Order of two Bloch levels at M in a hexagonal lattice with space group P6̄2m

A particle in the infinite continuum has H = −∇² + V, with

V = 0.3 C₁ − 0.1 C₂ + 0.1 C₃
C₁ = cos z
C₂ = [cos x + cos y + cos(x − y)] cos z
C₃ = [sin(2x − y) − sin(x − 2y) − sin(x + y)] cos z

The coordinates are the phases bᵢ·r of the cell's reciprocal basis, so ∇² = ∂x² + ∂x∂y + ∂y² + 1.5∂z², with energies in units of ħ²b₁²/2m. Reciprocal vectors G = (h, j, l) have integer entries, and |G|² = h² + hj + j² + 1.5l².

At Bloch vector k = (1/2, 0, 0), sector A is even under (x, y, z) → (−x, −x + y, −z) and (−x, −x + y, z). Sector B is even under (x, y, −z), and odd under (−x, −x + y, z). Bound their lowest levels, E_A and E_B, and Δ = E_B − E_A.

Bounds are rounded outwards (lower ones down, upper ones up), and each term in a sum's upper bound is rounded up. Percentages and bounds on Δ come from the printed numbers.

Term by term V ≥ −(0.3×1 + 0.1×3 + 0.1×3) = −0.9, and subdividing the cell proves V ≥ v = −0.583.

Sector A has symmetrized waves of kinetic energy 0.25, 0.75, 0.75, …, of which eight are needed.

function | kinetic energy t | mean square
f₁ = cos(x/2) | 0.25 | 1/2
f₂ = cos(x/2) cos z | 1.75 | 1/4
f₃ = cos(x/2 − y) cos z | 2.25 | 1/4
f₄ = cos(3x/2 − y) cos z + cos(x/2 + y) cos z | 3.25 | 1/2
f₅ = sin(3x/2 − y) cos z − sin(x/2 + y) cos z | 3.25 | 1/2
f₆ = cos(3x/2) cos z | 3.75 | 1/4
f₇ = sin(3x/2 − 2y) cos z + sin(x/2 − 2y) cos z | 4.75 | 1/2
f₈ = sin(5x/2 − y) cos z − sin(3x/2 + y) cos z | 6.25 | 1/2

C₁f₁ = f₂
C₂f₁ = (1/2) f₂ + f₃ + (1/2) f₄ + (1/2) f₆
C₃f₁ = (1/2) f₅ − (1/2) f₇ + (1/2) f₈
Vf₁ = 0.25 f₂ − 0.1 f₃ − 0.05 f₄ + 0.05 f₅ − 0.05 f₆ − 0.05 f₇ + 0.05 f₈

So f₁ has energy θ = 0.25, and squared couplings (after normalization) w₂ = 0.25²/2 = 0.03125, w₃ = 0.1²/2 = 0.005, w₄ = 0.05² = 0.0025, w₅ = 0.05² = 0.0025, w₆ = 0.05²/2 = 0.00125, w₇ = 0.05² = 0.0025 and w₈ = 0.05² = 0.0025. W = V − v is nonnegative with mean 0.583 in f₁, so Cauchy–Schwarz gives W ≥ |Wf₁⟩⟨Wf₁|/⟨f₁, Wf₁⟩ (Aronszajn). This rank-one term lifts the lowest level of −∇² + v from −0.333 to at least E, for any E between that and the next level, 0.167, at which Σ w/(t + v − E) ≤ 0.583²/(E + 0.333) − 0.583. At E = 0.166 the left side is 0.03125/1.001 + 0.005/1.501 + 0.005/2.501 + 0.00125/3.001 + 0.0025/4.001 + 0.0025/5.501 ≤ 0.0313 + 0.0034 + 0.0020 + 0.0005 + 0.0007 + 0.0005 = 0.0384 and the right is at least 0.0981, so E_A ≥ 0.166. V averages 0 in f₂, so f₁ + u f₂ has energy (0.25 + 0.25 u + 0.875 u²)/(1 + 0.5 u²), and u = −0.16 gives E_A ≤ 0.230.

Sector B starts at t = 0.25, 1.75, 1.75, …, of which seven are needed.

function | t | mean square
g₁ = sin(x/2) | 0.25 | 1/2
g₂ = sin(x/2) cos z | 1.75 | 1/4
g₃ = cos(3x/2 − y) cos z − cos(x/2 + y) cos z | 3.25 | 1/2
g₄ = sin(3x/2 − y) cos z + sin(x/2 + y) cos z | 3.25 | 1/2
g₅ = sin(3x/2) cos z | 3.75 | 1/4
g₆ = cos(3x/2 − 2y) cos z − cos(x/2 − 2y) cos z | 4.75 | 1/2
g₇ = cos(5x/2 − y) cos z − cos(3x/2 + y) cos z | 6.25 | 1/2

C₁g₁ = g₂
C₂g₁ = −(1/2) g₂ + (1/2) g₄ + (1/2) g₅
C₃g₁ = (1/2) g₃ + (1/2) g₆ − (1/2) g₇
Vg₁ = 0.35 g₂ + 0.05 g₃ − 0.05 g₄ − 0.05 g₅ + 0.05 g₆ − 0.05 g₇

Here θ = 0.25, and w₂ = 0.35²/2 = 0.06125, w₃ = 0.05² = 0.0025, w₄ = 0.05² = 0.0025, w₅ = 0.05²/2 = 0.00125, w₆ = 0.05² = 0.0025 and w₇ = 0.05² = 0.0025. Now W has mean 0.583, and E = 0.19 lies between −0.333 and 1.167. The sum is 0.06125/0.977 + 0.005/2.477 + 0.00125/2.977 + 0.0025/3.977 + 0.0025/5.477 ≤ 0.0627 + 0.0021 + 0.0005 + 0.0007 + 0.0005 = 0.0665, against 0.583²/0.523 − 0.583 ≥ 0.0668, so E_B ≥ 0.19. V averages 0 in g₂, so g₁ + u g₂ has energy (0.25 + 0.35 u + 0.875 u²)/(1 + 0.5 u²), and u = −0.23 gives E_B ≤ 0.211.

So far −0.04 ≤ Δ ≤ 0.045, which leaves the order open. Now let P project on a sector's n functions of least kinetic energy, listed above or not. Ritz's upper bound ignores the rest. Schur's lower bound keeps the couplings to them, but lowers V to −0.583 among them. Aronszajn's lowers W = V + 0.583 ≥ 0 to WP(PWP)⁻¹PW, and also bounds the second level, which Temple's inequality needs.

sector | n | Ritz (upper) | Schur | Aronszajn | Temple | (upper − best lower)/splitting | time
A | 1 | 0.250 | 0.166 | 0.166 | no bound | 511% | 5 ms
A | 3 | 0.250 | 0.209 | 0.212 | 0.141 | 231% | 5 ms
A | 9 | 0.2265 | 0.2228 | 0.2229 | 0.2021 | 22% | 6 ms
A | 20 | 0.22390 | 0.22333 | 0.22335 | 0.21748 | 3.3% | 8 ms
A | 44 | 0.2233934 | 0.2233900 | 0.2233900 | 0.2233226 | 0.021% | 12 ms
A | 97 | 0.22339022 | 0.22339020 | 0.22339020 | 0.22338967 | 0.00012% | 33 ms
B | 1 | 0.250 | 0.184 | 0.190 | 0.170 | 365% | 5 ms
B | 4 | 0.2102 | 0.2063 | 0.2064 | 0.2016 | 23% | 6 ms
B | 9 | 0.2085 | 0.2067 | 0.2067 | 0.2035 | 11% | 6 ms
B | 20 | 0.206972 | 0.206941 | 0.206941 | 0.206808 | 0.19% | 8 ms
B | 46 | 0.20694368 | 0.20694335 | 0.20694336 | 0.20694074 | 0.0019% | 13 ms

Hence −0.01644686 ≤ Δ ≤ −0.01644652, and B is lower. Among all the levels at this k (uncertified), E_A is band 2 and E_B is band 1.

First-order perturbation theory gives Δ = 0, missing the splitting. Second order gives 0.25 − 0.03125/1.5 − 0.005/2 − 0.005/3 − 0.00125/3.5 − 0.0025/4.5 − 0.0025/6 ≈ 0.22367 for A, which is provably too high, by about 1.7% of |Δ|. For B it gives 0.25 − 0.06125/1.5 − 0.005/3 − 0.00125/3.5 − 0.0025/4.5 − 0.0025/6 ≈ 0.20617, which is provably too low, by about 4.7% of |Δ|.

Against E_B ≈ 0.206943, at n = 9 the Ritz value, 0.208441, is 0.001498 too high and the Schur bound, 0.206752, is 0.000191 too low. The omitted part of the state has mean kinetic energy 4.9 and mean potential −0.07 (uncertified), where the bound assumes −0.583. Giving every omitted function the least of their kinetic energies, 3.75, makes the Schur bound 0.205983, which multiplies its error by 5.0. Using the floor −0.9 instead makes the Schur bound 0.206607, which multiplies its error by 1.8.